One proton and eight neutrons in the 0g9/2 shell with an attraction in J = 8 pairs alone: bounds on the lowest T = 7/2 level

One proton and eight neutrons occupy one j = 9/2 orbit, a finite basis of 20 states. In MeV,
H = −n₈,
where n_J counts the pairs of angular momentum J = 0, …, 9 (isospin 1 for even J, 0 for odd). The lowest level thus has as many J = 8 pairs as its quantum numbers permit. Bound E, the lowest of the 34 levels with isospin T = 7/2 and any total spin I.

After allowing for any numerical error, bounds are rounded outwards (lower ones down, upper ones up), and the certificate's collected terms down. Gaps and percentages come from the printed numbers.

⟨H⟩ depends only on the mean n_J ≥ 0, so minimizing it under any conditions that every state obeys bounds E from below. There are 9·8/2 = 36 pairs, so E ≥ 36·(−1) = −36. Written as a sum over pairs, T² fixes Y = n₀ + n₂ + n₄ + n₆ + n₈ at T(T + 1)/2 + 3·9·7/8 = 63/2. These sum rules give −31.50, at n₁ = 9/2 and n₈ = 63/2.

The square of the rank-k multipole operator (k = 1, …, 9) can't be negative. Recoupled into pairs, it is G_k = 9 + 2 Σ R_k(J) n_J ≥ 0, with R_k(J) = −10(−1)^J{9/2 9/2 J; 9/2 9/2 k} (a 6j symbol). The isovector one (k ≥ 1) is G′_k = 27 + 2 (Σ_(J even) − 3 Σ_(J odd)) R_k(J) n_J ≥ 0. The SO(5) quasi-spin Casimir gives n₀ = [(9 − v)(17 − v)/4 + t(t + 1) − 63/4]/10 at seniority v and reduced isospin t. State counting allows (v, t) = (1, 1/2), (3, 3/2) and (3, 1/2), with n₀ = 17/10, 9/10 and 3/5, so 3/5 ≤ n₀ ≤ 17/10.

Of these 20 inequalities the minimum violates six. Each step imposes the violated one that raises the bound most. Only the closest runners-up are named, and bounds come from the unrounded minima.
1. G₃ = 9 − (6006 n₀ + 4550 n₁ + 2093 n₂ − 555 n₃ − 2429 n₄ − 2709 n₅ − 1120 n₆ + 1568 n₇ + 2940 n₈ − 1764 n₉)/3003 is −28.7 there. Imposing G₃ ≥ 0 gives E ≥ −21.56, at n₄ ≈ 9.94, n₅ = 9/2 and n₈ ≈ 21.56. In its place, G₄ (which was −13) would give −26.99, G₅ (which was −9.5) would give −29.68 and n₀ ≥ 3/5 would give −30.90.
2. G₄ = 9 + (2574 n₀ + 1534 n₁ + 39 n₂ − 1041 n₃ − 1051 n₄ − 51 n₅ + 984 n₆ + 664 n₇ − 1116 n₈ + 324 n₉)/1287 is −18.0 there. Imposing G₄ ≥ 0 gives E ≥ −18.81, at n₄ ≈ 1.41, n₅ = 9/2, n₆ ≈ 11.29 and n₈ ≈ 18.80. In its place, n₀ ≥ 3/5 would give −20.62, G₅ (which was −4.4) would give −20.75 and G₂ (which was −1.1) would give −21.45.
3. G₅ = 9 − (858 n₀ + 338 n₁ − 247 n₂ − 387 n₃ − 17 n₄ + 339 n₅ + 104 n₆ − 376 n₇ + 204 n₈ − 36 n₉)/429 is −6.18 there. Imposing G₅ ≥ 0 gives E ≥ −17.43, at n₃ ≈ 2.05, n₄ ≈ 2.28, n₆ ≈ 11.79, n₈ ≈ 17.43 and n₉ ≈ 2.45. In its place, G₂ (which was −11) would give −17.49.
4. Imposing n₀ ≥ 3/5 gives E ≥ −16.49, at n₀ = 3/5, n₃ ≈ 2.73, n₄ ≈ 3.26, n₆ ≈ 11.15, n₈ ≈ 16.49 and n₉ ≈ 1.77. In its place, G₂ (which was −4.6) would give −17.13.
5. G₂ = 9 + (66 n₀ + 58 n₁ + 43 n₂ + 23 n₃ + n₄ − 19 n₅ − 32 n₆ − 32 n₇ − 12 n₈ + 36 n₉)/33 is −2.68 there. Imposing G₂ ≥ 0 gives E ≥ −16.31, at n₀ = 3/5, n₂ ≈ 0.823, n₃ ≈ 1.69, n₄ ≈ 3.77, n₆ ≈ 10.00, n₈ ≈ 16.31 and n₉ ≈ 2.81. In its place, G₇ (which was −2.4) would give −16.33.
6. G₇ = 9 − (43758 n₀ − 5746 n₁ − 21216 n₂ + 11424 n₃ + 11288 n₄ − 19176 n₅ + 12597 n₆ − 4603 n₇ + 927 n₈ − 81 n₉)/21879 is −0.67 there. Imposing G₇ ≥ 0 gives E ≥ −16.28, at n₀ = 3/5, n₂ ≈ 0.890, n₃ ≈ 0.865, n₄ ≈ 4.41, n₆ ≈ 9.32, n₇ ≈ 0.535, n₈ ≈ 16.27 and n₉ ≈ 3.10.
Now all 20 hold. For a certificate, subtract the conditions with rounded multipliers, collect terms, and give all 36 pairs the lowest coefficient:
H ≥ H − 0.40476 G₃ − 0.22883 G₄ − 0.54689 G₅ − 1.6407 (n₀ − 3/5) − 0.027626 G₂ − 0.058787 G₇ − 0.23891 (Y − 63/2)
≥ −2.8920 − 0.3717 n₀ + 0.7074 n₁ − 0.3717 n₂ − 0.3717 n₃ − 0.3717 n₄ + 0.0404 n₅ − 0.3717 n₆ − 0.3717 n₇ − 0.3717 n₈ − 0.3717 n₉
≥ −2.8920 − 36·0.3717 ≥ −16.28.
Leaving out one group at a time, the linear program falls to −24.33 without the odd-rank G_k, to −19.63 without the even-rank G_k and to −16.96 without seniority, and can spare the G′_k.

Trial states in this sector bound E from above. The one of seniority 1, with n_J ≈ 1.70, 0.25, 3.39, 0.57, 6.10, 0.90, 8.80, 1.23, 11.51, 1.55, gives E ≤ −11.51. The best T = 7/2 vector in 35 determinants (30 ms), with n_J ≈ 0.61, 0.55, 3.09, 1.14, 5.83, 1.41, 9.03, 1.01, 12.95, 0.39, gives E ≤ −12.94. The best vector's excess of 3.34 MeV over −16.28 comes from the certificate's terms (multiplier times value in the unrounded state), led by 0.54689·1.85 for G₅ (30%), 1.0791·0.552 for n₁ (18%), 0.4121·1.41 for n₅ (17%), 0.40476·1.38 for G₃ (17%) and 0.22883·1.52 for G₄ (10%).

For O of the form a†a†a† (T1) or a†a†a (T2), the three-body terms of O†O + OO† ≥ 0 cancel, which leaves 49 matrix conditions on the n_J, of size ≤ 10. Step 6 violates 15, above all T2 at rank 5/2 and isospin 1/2. That one implies −78 n₀ − 46 n₁ + 97 n₂ + 3 n₃ + 7 n₄ + 57 n₅ − 17 n₆ + 59 n₇ − 10 n₈ − 9 n₉ ≥ 0, where step 6 has −244, and this cut alone gives −15.62. With all 49, a minimum (uncertified) has n_J ≈ 0.60, 0.00, 2.51, 0.13, 5.44, 0.45, 8.79, 1.26, 14.16, 2.66.
conditions | E ≥ | gap | time
sum rules | −31.50 | 1785% | <1 ms
linear program | −16.28 | 321% | 4 ms
+ T1 | −15.35 | 232% | 20 ms
+ T2 | −14.17 | 118% | 80 ms
Gaps to the upper bound are shares of the 1.04 MeV of binding below −11.90, the mean energy of all T = 7/2 states. So −14.17 ≤ E ≤ −12.94 MeV, with the lower bound from the T2 row, whose own certificate isn't printed.

For 9 nucleons, each isospin has its own value of Y, and so its own two lower bounds and upper bound:
T | levels | linear program | + T1, T2 | E ≤
1/2 | 1,548 | −17.16 | −14.07 | −13.80
3/2 | 1,163 | −17.33 | −14.09 | −13.87
5/2 | 321 | −17.09 | −14.10 | −13.40
7/2 | 34 | −16.28 | −14.17 | −12.94
9/2 | 1 | −14.76 | −14.28 | −13.59
The best trial state has T = 3/2, but these figures don't exclude T = 1/2, 5/2, 7/2 or 9/2 as the lowest.